A lower bound from overlapping impurity models for decapentaene in the Hubbard model

The molecule is C₁₀H₁₂, with the SMILES C=CC=CC=CC=CC=C. Its 10 carbons, numbered in that order, have one π orbital each, and the nine bonds are 1–2–…–10. The Hamiltonian is H = −t Σ hᵢⱼ + U Σ nᵢ↑nᵢ↓, where hᵢⱼ = Σσ (c†ᵢσ cⱼσ + h.c.) hops along a bond. Here t = 1 and U = 2, so energies are in units of t.

We bound E₀, the lowest energy of this finite lattice model with 10 π electrons, by writing H as small impurity models plus free electrons.

Bounds are rounded outwards (lower ones down, upper ones up). Gaps and their percentages come from the printed numbers.

The Hückel levels are ±1.919, ±1.683, ±1.310, ±0.831 and ±0.285, so 10 free electrons close a shell below a gap of 0.570. The best determinant found, which breaks spin symmetry with |n↑ − n↓| up to 0.54, gives −7.171 and a Lanczos vector of spin 0 over 63,504 determinants gives E₀ ≤ −7.908. The difference, 0.737, serves as the correlation energy.

Let P be the spin-summed density matrix of free electrons at a temperature τ. For τ = 0.5, the best of seven tried for single atoms, the chemical potential is 0.00 and the occupations, each rounded from its full value, are 1.96, 1.93, 1.86, 1.68, 1.28, 0.72, 0.32, 0.14, 0.07 and 0.04. In P, atom i is tied to just one other orbital, its bath fᵢ ∝ Σ Pᵢⱼcⱼ over j ≠ i. Since 2n↑n↓ = (n − 1)² + (n − 1), we take from H, for each atom, the two-orbital piece (nᵢ − 1)² − vΣσ(c†ᵢσfᵢσ + h.c.), with fᵢ normalized. What remains has no interaction, and the lowest energies of all the parts add up to a lower bound, although the fᵢ overlap. A piece's lowest energy is 0.5 − √(0.25 + 4v²). Below, fᵢ is row i of 100P, rounded and without its smallest entries, for the first of the equivalent atoms; v is tuned; and the slack is the piece's mean in the symmetry-averaged trial state less its bound.

atoms | fᵢ ∝ | v | energy ≥ | slack
1, 10 | 65c₂ − 12c₄ + 3c₆ | 0.32 | −0.3122 | 0.057
2, 9 | 65c₁ + 54c₃ − 9c₅ | 0.62 | −0.8371 | 0.052
3, 8 | 56c₄ + 54c₂ − 10c₆ | 0.39 | −0.4265 | 0.098
4, 7 | 56c₃ + 56c₅ − 12c₁ − 9c₇ | 0.49 | −0.6002 | 0.073
5, 6 | 56c₄ + 56c₆ − 10c₈ − 9c₂ + 3c₁₀ | 0.44 | −0.5122 | 0.084

The 10 pieces add up to at least −5.3764. H's one-body matrix less theirs has eigenvalues e = ±0.8370, ±0.5693, ±0.2761, ±0.0483 and ±0.0008, and the remainder is Σ e(n − 1) over those orbitals. With 10 electrons Σ e(n − 1) is at least −3.464, so E₀ ≥ −3.464 − 5.3764 = −8.8404. The 10 pieces' slacks add up to 0.728, which is 78% of the 0.9324 between this and the upper bound. The pieces take so much hopping that the gap at the Fermi level shrinks from 0.570 to almost nothing in the remainder.

With P unrounded, τ sets how far the baths reach. A piece can also be a bond with its baths (orthogonalized to it and each other), any one-body terms and tuned shares of U. Each bound is found and verified in about 0.06 s for atoms and 0.3 s for bonds, and gaps are shares of the correlation energy.

τ | neighbours' share of Σ Pᵢⱼ², i ≠ j | E₀ ≥ from 10 atoms | gap | E₀ ≥ from 9 bonds | gap
0.1 | 86% | −9.461 | 211% | −8.289 | 52%
0.2 | 91% | −9.127 | 165% | −8.327 | 57%
0.3 | 94% | −8.933 | 139% | −8.309 | 54%
0.5 | 98% | −8.837 | 126% | −8.193 | 39%
0.7 | 99% | −8.879 | 132% | −8.149 | 33%
1 | 99.6% | −8.974 | 145% | −8.194 | 39%
2 | >99.9% | −9.114 | 164% | −8.271 | 49%

At τ = 0.7, the 8 connected triples with their baths (up to six orbitals, 7.5 s) give E₀ ≥ −8.005, a gap of 13%. Without baths, the bounds and gaps are −12.054 (563%) for atoms, −10.560 (360%) for bonds, −8.785 (119%) for triples and −8.246 (46%) for connected sets of four. At best, −8.005 ≤ E₀ ≤ −7.908. At other U, the best of those temperatures give:

U | best determinant | E₀ ≤ | τ | E₀ ≥ from atoms | gap | τ | E₀ ≥ from bonds | gap
0.5 | −10.803 | −10.856 | 0.1 | −11.021 | 311% | 0.1 | −10.890 | 64%
1 | −9.553 | −9.766 | 0.3 | −10.207 | 207% | 0.1 | −9.870 | 49%
4 | −4.248 | −5.380 | 2 | −6.678 | 115% | 1 | −5.669 | 26%
8 | −2.218 | −3.074 | 2 | −4.178 | 129% | 2 | −3.277 | 24%